C–D stretches of ethyl isocyanide, deuterated, with 2 quanta

In ethyl isocyanide (SMILES [C-]#[N+]CC), take 3 C–D bonds that share their C atom (with D in place of H), namely those of the CD₃ group, and no other motion. With Δrᵢ a bond's extension and Morse parameters a = (1.93, 1.93, 1.92) Å⁻¹, let xᵢ = aᵢΔrᵢ ∈ ℝ, pᵢ = −i∂/∂xᵢ and yᵢ = 1 − exp(−xᵢ). Masses, angles and B3LYP/def2-SVP force constants, rounded, give in cm⁻¹

H = 36.4(p₁² + p₂²) + 36p₃² − 3.29p₁p₂ − 3.3(p₁p₃ + p₂p₃) + 36100(y₁² + y₂²) + 36400y₃² + 290y₁y₂ + 250(y₁y₃ + y₂y₃).

With eigenvalues E₀ ≤ E₁ ≤ … counted by multiplicity, enclose the cluster E₄ to E₉, in which the bonds share 2 quanta. All claims are about this model, not about experiment.

Bounds, including derived ones and the highest Ritz value, are rounded outwards (lower ones down, upper ones up), and the fraction paid for each cross term is rounded up. Percentages come from the printed numbers.

Uncoupled, the Morse levels are 2292.632(v + ½) − 36.4(v + ½)² for bonds 1, 2 and 2289.454(v + ½) − 36(v + ½)² for bond 3. In products of those states the cluster's diagonal energies are 7777.8 for |200⟩, |020⟩; 7850.9 for |110⟩; 7848.4 for |101⟩, |011⟩; 7773.8 for |002⟩. Moving one quantum gives elements such as ⟨200|H|110⟩ = −62.0, ⟨200|H|101⟩ = −63.4, ⟨110|H|101⟩ = −46.0 and ⟨101|H|011⟩ = −45.0; for harmonic bonds 1 and 2 with a single quantum it would be −1.645·31.49 + 145/31.49 = −47.2, where 31.49 is √(36100/36.4). The eigenvalues of this block are the usual local-mode estimate, and are not bounds.

To count levels, pay for each cross term out of its two squares (2|ab| ≤ a² + b²). That leaves 0.908 of the pᵢ² terms and (0.991, 0.991, 0.992) of the yᵢ² terms, so H is at least a sum of Morse oscillators with levels 2174.774(v + ½) − 33.0512(v + ½)² for bonds 1, 2 and 2172.855(v + ½) − 32.688(v + ½)² for bond 3. It gives E₄ ≥ 7386, which is 246 too low. But it has just 10 states with at most 2 quanta, and the lowest of the others, |003⟩, proves E₁₀ ≥ 9362.8.

That is 1440 above the highest Ritz value in those 10 products, 7923.02, so Temple's inequality, with that Ritz vector's variance, gives E₉ ≥ 7912.61. For the other levels it would divide by spacings inside the cluster. Lehmann's method needs only the outer gap: if (H − λ)(H − 9362.8) is negative on a j-dimensional space, then E_(10−j) > λ. The table gives the distance between Lehmann's and Ritz's bounds before rounding (but with their floating-point margins), for three levels and for the widest in the cluster, which is also given relative to the cluster's spread of 288.

quanta in the basis | functions | E₀ | E₄ | E₉ | widest | widest/spread | time
≤ 2 | 10 | 0.10 | 22 | 10 | 22 | 7.6% | 40 ms
≤ 4 | 35 | 0.00074 | 2.4 | 0.98 | 2.4 | 0.83% | 60 ms
≤ 6 | 84 | 8.2×10⁻⁶ | 0.023 | 0.013 | 0.023 | 0.0080% | 100 ms
≤ 8 | 165 | 3.7×10⁻⁷ | 0.00041 | 0.00022 | 0.00041 | 0.00014% | 400 ms

The best enclosures are 3408.28192 ≤ E₀ ≤ 3408.28193 and the following. The last column is the Ritz state's weight on products with all quanta in one bond, uncertified.

level | enclosure | block's eigenvalue | which is | weight
E₄ | [7631.84440, 7631.84481] | 7639.59 | too high | 0.46
E₅ | [7744.43816, 7744.43847] | 7749.94 | too high | 0.84
E₆ | [7745.43724, 7745.43756] | 7750.96 | too high | 0.83
E₇ | [7888.50290, 7888.50320] | 7891.87 | too high | 0.53
E₈ | [7918.17281, 7918.17304] | 7921.59 | too high | 0.17
E₉ | [7919.57541, 7919.57564] | 7923.01 | too high | 0.16

The same calculation encloses the lower clusters. The lowest 3 levels of a cluster span [139.32, 139.33] with 1 quantum and [113.59, 113.60] with 2. So for these C–D bonds the span provably shrinks from 1 to 2 quanta.

Gaps and ratios use the printed bounds unless stated. Intermediate decimals and uncertified values are each rounded from full precision.